Levels of the one-dimensional well e^(−x²) cos(2x), from integrals of the potential

On the whole line, H = −d²/dx² − g v(x), with v = e^(−x²) cos(2x). Write its levels as −κ², with κ₁ > κ₂ > …. Bound κ₁ for g = 2, 6, 15, 30, 50 and 150, using only integrals of v and its derivatives. Relative errors are in brackets.

Bounds are rounded outwards (lower ones down, upper ones up). Percentages come from the printed numbers.

The Faddeev–Zakharov trace identities say that Σκ = I₁ + m₀, Σκ³ = I₃ − 3m₂, Σκ⁵ = I₅ + 5m₄ and Σκ⁷ = I₇ − 7m₆. The I are the Korteweg–de Vries integrals below, and mₙ = −∫₀^∞ kⁿ ln|t(k)| dk/π, where t is the transmission amplitude. Since |t| ≤ 1, the mₙ are moments of a positive measure, and dropping them gives bounds that alternate in direction.

Here v′ = −2(sin(2x) + x cos(2x))e^(−x²) and v″ = (4x² − 6) cos(2x)e^(−x²) + 8x sin(2x)e^(−x²). Over the whole line, and enclosed in interval arithmetic,
∫v ≈ 0.6520493
∫v² ≈ 0.7114659
∫v³ ≈ 0.56267133
∫v⁴ ≈ 0.4973764
∫v′² ≈ 3.218094
∫vv′² ≈ 1.352775
∫v″² ≈ 27.20068

I₁ = (1/4)∫gv ≈ 0.1630123g
I₃ = (3/16)∫g²v² ≈ 0.1333999g²
I₅ = (5/32)∫(g³v³ − g²v′²/2) ≈ 0.08791740g³ − 0.2514136g²
I₇ = (35/256)∫(g⁴v⁴ − 2g³vv′² + g²v″²/5) ≈ 0.06800068g⁴ − 0.3698994g³ + 0.7437686g²

For g ≤ 15 there is exactly one level: I₁ > 0 requires one, a wall at x = 0 removes at most one, and a validated node count finds none on either side of it. So κ₁ lies above I₁ and I₅^(1/5) (if I₅ > 0), and below I₃^(1/3) and I₇^(1/7). Cauchy–Schwarz does better: m₂² ≤ m₀m₄ raises the lower bound, and m₄² ≤ m₂m₆ lowers the upper one. Errors are measured from the middle of the node count's interval.
- g = 2: the four integrals are about 0.326025, 0.533600, −0.302315 and 1.10389. So κ₁ is above 0.326 (51%), and below 0.812 (23%) and 1.015 (54%). Cauchy–Schwarz leaves 0.545 (18%) to 0.704 (6.5%), and node counting gives 0.6608 < κ₁ < 0.6609.
- g = 6: the four integrals are about 0.978074, 4.80240, 9.93927 and 35.0063. So κ₁ is above 0.97 (40%) and 1.582 (2.3%), and below 1.688 (4.2%) and 1.662 (2.6%). Cauchy–Schwarz leaves 1.597 (1.4%) to 1.631 (0.72%), and node counting gives 1.6193 < κ₁ < 1.6194.
- g = 15: the four integrals are about 2.44518, 30.0150, 240.153 and 2361.47. So κ₁ is above 2.44 (19%) and 2.992 (0.97%), and below 3.108 (2.9%) and 3.034 (0.42%). Cauchy–Schwarz leaves 3.010 (0.38%) to 3.0232 (0.061%), and node counting gives 3.02136 < κ₁ < 3.02137.

With any number of levels, κ₁³ ≤ I₃, κ₁⁷ ≤ I₇ and κ₁² ≥ I₅/I₃. If κ₁³ has to exceed I₃/2, then κ₁⁵ + (I₃ − κ₁³)^(5/3) ≥ I₅ is stronger.
- g = 30: the four integrals are about 4.89037, 120.060, 2147.50 and 45762.7. So κ₁ is below 4.94 (6.9%) and 4.633 (0.30%), and above 4.22 (8.6%) and 4.526 (2.0%). As I₁ exceeds the best upper bound, there are at least two levels. Node counting gives 4.6190 < κ₁ < 4.6191, and numerically κ ≈ 4.619 and 2.444, whose cubes make up 94% of I₃.
- g = 50: the four integrals are about 8.15062, 333.500, 10361.1 and 380626. So κ₁ is below 6.94 (12%) and 6.270 (0.96%), and above 5.57 (10%) and 5.87 (5.5%). As I₁ exceeds the best upper bound, there are at least two levels. Node counting gives 6.2102 < κ₁ < 6.2103, and numerically κ ≈ 6.210, 4.189 and 0.8875, whose cubes make up 94% of I₃.
- g = 150: the four integrals are about 24.4518, 3001.50, 291064 and 3.31937×10⁷. So κ₁ is below 14.5 (27%) and 11.87 (4.3%), and above 9.8 (14%). As I₁ exceeds twice the best upper bound, there are at least three levels. Node counting gives 11.383 < κ₁ < 11.384, and numerically κ ≈ 11.38, 9.512, 7.415 and 4.850, whose cubes make up 95% of I₃.